Glauber dynamics of the Ising model with mixed couplings in a field on the breathing kagome lattice

Every site of the breathing kagome lattice (each site has 2 up-triangle bonds and 2 down-triangle bonds) has a spin + or −. A configuration's weight has a factor 4 per up-triangle bond with equal spins, 9/10 per down-triangle bond with equal spins and 5 per +. At rate 1 each site is redrawn given the rest. Bound the generator's least nonzero decay rate Δ, for all large periodic systems whose sides are multiples of 6 cells.

All bounds and ranges are rounded outwards (lower limits down, upper ones up). The percentage width comes from the printed bounds.

Dobrushin's bound. A one-site difference between two coupled copies heals at rate 1. It spreads to a neighbour no faster than its influence, the total variation by which it changes that neighbour's law. So Δ ≥ 1 − Σ influence. Throughout, outside neighbours are treated as independent, even if shared or adjacent, which only adds cases. A site's law, as one neighbour (the partner) changes, with one row for each value of its odds:
other neighbours | odds +:− without the partner | P(+) if the partner is +, − | influence (decimals rounded up)
up-triangle bond:
up-triangle +, down-triangle ++ | 81:5 | 324/329, 81/101 | 0.1829
up-triangle +, down-triangle +− | 20:1 | 80/81, 5/6 | 25/162
up-triangle +, down-triangle −− | 2000:81 | 8000/8081, 500/581 | 0.1294
up-triangle −, down-triangle ++ | 81:80 | 81/101, 81/401 | 0.6000
up-triangle −, down-triangle +− | 5:4 | 5/6, 5/21 | 25/42
up-triangle −, down-triangle −− | 125:81 | 500/581, 125/449 | 0.5822
down-triangle bond:
up-triangle ++, down-triangle + | 72:1 | 324/329, 80/81 | 76/26649
up-triangle ++, down-triangle − | 800:9 | 80/81, 8000/8081 | 0.0024
up-triangle +−, down-triangle + | 9:2 | 81/101, 5/6 | 19/606
up-triangle +−, down-triangle − | 50:9 | 5/6, 500/581 | 95/3486
up-triangle −−, down-triangle + | 9:32 | 81/401, 5/21 | 304/8421
up-triangle −−, down-triangle − | 25:72 | 5/21, 125/449 | 380/9429
With the largest influences rounded up, 1 − (2·3/5 + 2·0.0404) is about −0.28, so it fails.

Pairs. Minus the generator is a sum H of projectors hₓ = 1 − (conditional average over site x), which commute unless adjacent, so H² ≥ H + Σ{h,h′} over bonds. Also {h,h′} ≥ −c(h + h′), with c the two sites' maximal correlation given the rest. The largest distinct values:
bond | their odds without each other | joint weights | c²
up-triangle | 81:80, 81:80 | [[6561,1620], [1620,6400]] | 0.360
down-triangle | 25:72, 25:72 | [[625,2000], [2000,5184]] | 0.0016242
So the largest c on each bond equals the largest influence, and this gains nothing on Dobrushin.

The coefficient of h may depend on the other sites, which h leaves alone. An exact check shows {h,h′} + ah + a′h′ ≥ 0 with these a, listed by the site's odds without its partner, for partner +, −:
down-triangle bond: 72:1 → 0.003, 0.008; 800:9 → 0.003, 0.007; 9:2 → 0.025, 0.064; 50:9 → 0.023, 0.059; 9:32 → 0.016, 0.042; 25:72 → 0.018, 0.053
up-triangle bond: 81:5 → 0.454, 0.063; 2000:81 → 0.45, 0.017; 81:80 → 0.801, 0.441; 125:81 → 0.78, 0.404; 20:1 → 0.451, 0.038; 5:4 → 0.789, 0.427
Over its bonds, a site's a add up, for example, to 2·0.003 + 2·0.454 = 0.914 amid up-triangle ++, down-triangle ++; 0.008 + 0.003 + 2·0.451 = 0.913 amid up-triangle ++, down-triangle +−; 2·0.025 + 0.063 + 0.801 = 0.914 amid up-triangle +−, down-triangle ++; 0.064 + 0.023 + 0.038 + 0.789 = 0.914 amid up-triangle +−, down-triangle +−; 2·0.059 + 0.017 + 0.78 = 0.915 amid up-triangle +−, down-triangle −−; 2·0.016 + 2·0.441 = 0.914 amid up-triangle −−, down-triangle ++; 0.042 + 0.018 + 2·0.427 = 0.914 amid up-triangle −−, down-triangle +−. The largest possible sum is 0.915, so Δ ≥ 0.085.

Clusters. A semidefinite program shares the products in H² among the bonds and the connected sets of k sites, so that each set's Σb{h,h′} + Σah is ≥ 0 for every boundary. Then Δ ≥ 1 − Σa, summed over the sets that contain a site.
k | shapes | boundary cases | Δ ≥ (each a constant) | Δ ≥ (each a depends on the neighbours) | unknowns in the latter | seconds
2 | 2 | 42 | fails (≈ −0.28) | 0.0879 | 24 | 0.02
3 | 3 | 206 | 0.263 | 0.294 | 87 | 0.2
4 | 4 | 786 | 0.283 | 0.297 | 168 | 7
Without the positive products of non-neighbours, k = 4 gives 0.295.

Upper bound. Δ ≤ ⟨H²⟩/⟨H⟩ for any test function. Take Σεₓuₓ, with u = 1, −1 on +, − and ε having phases in multiples of π/3 whose differences have mean cosine 1 on up-triangle bonds and −1/2 on down-triangle bonds (averaging over the pattern's symmetric images gives every such bond that mean). With dₓ = hₓuₓ, the ratio is 1 + 2Σ_bonds Re(ε*ε′)⟨dd′⟩/Σ_sites |ε|²⟨d²⟩. Each average lies between its extremes over all boundary conditions of a surrounding patch:
patch | ⟨d²⟩ | ⟨dd′⟩ up-triangle | ⟨dd′⟩ down-triangle | Δ ≤
7 sites (0.01 s) | 0.0602 to 0.0903 | −0.0259 to −0.0134 | 0.000219 to 0.000392 | 0.701
10 sites (0.01 s) | 0.0649 to 0.0902 | −0.0258 to −0.0148 | 0.000225 to 0.000392 | 0.670
14 sites (0.03 s) | 0.0806 to 0.0899 | −0.0258 to −0.0186 | 0.000265 to 0.000391 | 0.584
20 sites (0.7 s) | 0.0849 to 0.0897 | −0.0257 to −0.0234 | 0.00033 to 0.000388 | 0.475
Per cell, the last is 1 + (−6·0.0234 − 3·0.00033)/(3·0.0897). So 0.297 ≤ Δ ≤ 0.475, a width of 37% of the upper bound.